Free energy of the spin-½ XYZ model on the quartz net with two types of bond at T = 12

The infinite quartz net has sites A, B and C in each cell (x,y,z). With a bare letter meaning cell 0, the bonds of type 1 are the translates of A–B, A–B(−1,0,0), A–C(−1,0,−1) and A–C(0,−1,−1); those of type 2 are the translates of B–C and B–C(0,−1,0). Each site has Pauli matrices X, Y, Z, and H is the sum of XᵢXⱼ + 2 YᵢYⱼ + 4 ZᵢZⱼ over bonds of type 1 and 2 XᵢXⱼ + 4 YᵢYⱼ + 8 ZᵢZⱼ over bonds of type 2. Bound f = −T ln tr e^(−H/T) per site.

Bounds are rounded outwards (lower ones down, upper ones up). Gaps and their scale Δ come from the printed numbers, and Δ is rounded up.

Cover the lattice with copies of a tile of N sites. The product of their Gibbs states gives Nf ≤ −T ln tr e^(−H_tile/T) + ⟨cut bonds⟩ (Gibbs–Bogoliubov). For a lower bound, put bonds related by H's symmetries in one class, and divide each coupling in the tile by the share of its class that the tiles keep. H is then the mean of that tiling's symmetric images, and as f is concave in H, Nf is at least the scaled tile's free energy.

The tile 1 = A, 2 = B, 3 = C has these levels.
even number of ↓: on ↑↑↑, ↑↓↓, ↓↑↓, ↓↓↑, [12, −2, 0, −1; −2, 4, 3, 0; 0, 3, −12, 6; −1, 0, 6, −4] gives −15.590, −1.156, 4.167, 12.579
odd number of ↓: on ↑↑↓, ↑↓↑, ↓↑↑, ↓↓↓, [−4, 6, 0, −1; 6, −12, 3, 0; 0, 3, 4, −2; −1, 0, −2, 12] gives −15.590, −1.156, 4.167, 12.579
With them unrounded, the trace is 2e^(1.29919) + 2e^(0.0964) + 2e^(−0.3473) + 2e^(−1.0483) ≈ 11.6493, and the cut bonds average zero, so f ≤ −9.8209. Scaling 1–2 by 4 and 2–3 by 2 makes the trace 2e^(3.282896) + 2 + 2e^(−0.5233) + 2e^(−2.760) ≈ 56.617, so f ≥ −16.1453.

These are the bounds from the tiles found to keep the most squared coupling, with times that leave out that search.
N | bonds kept | f ≥ | f ≤ | time
3 | 2 of 6 | −16.1453 | −9.8209 | 0.01 s
6 | 5 of 12 | −15.0325 | −10.3256 | 0.02 s
9 | 8 of 18 | −14.8223 | −10.4971 | 0.1 s

Now order the sites by z, then y, then x, then letter. Give each a shield, a few earlier sites, and let h be its bonds to earlier sites. By strong subadditivity, f is at least the mean over sites of ⟨h⟩ − T[S(site and shield) − S(shield)]. Each term alone is at least −T ln λmax(R), where R is e^(−h/T) traced over the site.
A has the earlier neighbours B(−1,0,0), C(−1,0,−1), C(0,−1,−1), and R has eigenvalues 2.158 (×4), 2.416 (×2), 3.274 (×2). Its shield then grows by C(0,−1,0), C(0,0,−1).
B has the earlier neighbours A, C(0,−1,0), and R has eigenvalues 2.191, 2.586, 3.342, 3.530. Its shield then grows by C(0,0,−1), C(1,−1,−1), C(1,−1,0).
C has the earlier neighbour B, and R = 2.717. Its shield then grows by C(1,−1,0), C(0,1,−1), C(−1,1,−1), C(0,0,−1).
So −4 ln(3.274 × 3.530 × 2.717) gives f ≥ −13.79. The Markov entropy decomposition instead minimizes that mean over density matrices that agree wherever their images under H's symmetries overlap, with shields grown to k sites. Its gap to the best tiling's f ≤ −10.4971 is given relative to Δ = 4.03, the most that the best lower bound lets f lie below −T ln 2.
k | unknown averages | f ≥ | gap/Δ | time
1 | 39 | −13.2527 | 68% | 0.1 s
2 | 42 | −12.9355 | 61% | 0.09 s
3 | 96 | −12.7955 | 57% | 0.2 s
4 | 369 | −12.5983 | 52% | 0.7 s
5 | 1512 | −12.3447 | 46% | 14 s

These are some uncertified averages in the density matrices that attain those bounds.
average | k = 1 | k = 2 | k = 5
⟨XX⟩ on A, B | −0.102 | −0.118 | −0.103
⟨YY⟩ on A, B | −0.147 | −0.166 | −0.137
⟨ZZ⟩ on A, B | −0.671 | −0.645 | −0.568
⟨XX⟩ on B, C | −0.265 | −0.233 | −0.261
⟨YY⟩ on B, C | −0.314 | −0.276 | −0.302
⟨ZZ⟩ on B, C | −0.710 | −0.706 | −0.723
⟨ZZ⟩ on B(−1,0,0), C(−1,0,−1) | 0.921 | 0.755 | 0.507
⟨ZZ⟩ on B(−1,0,0), C(0,−1,−1) | 0.921 | 0.755 | 0.495
⟨ZZ⟩ on C(−1,0,−1), C(0,−1,−1) | 0.921 | 0.630 | 0.517

With translations as the only lattice symmetry, k = 3 gives −12.8957. For comparison, the high-temperature series −T ln 2 − 42T⁻¹ − (160/3)T⁻² + 945T⁻³ is no bound. It is set beside the bounds on f here.
T | k = 3 ≥ | tiles ≤ | series
48 | −34.349 | −33.841 | −34.161
24 | −18.838 | −17.779 | −18.410
12 | −12.796 | −10.497 | −11.641
6 | −11.882 | −7.726 | −8.265
3 | −12.280 | −6.865 | 12.995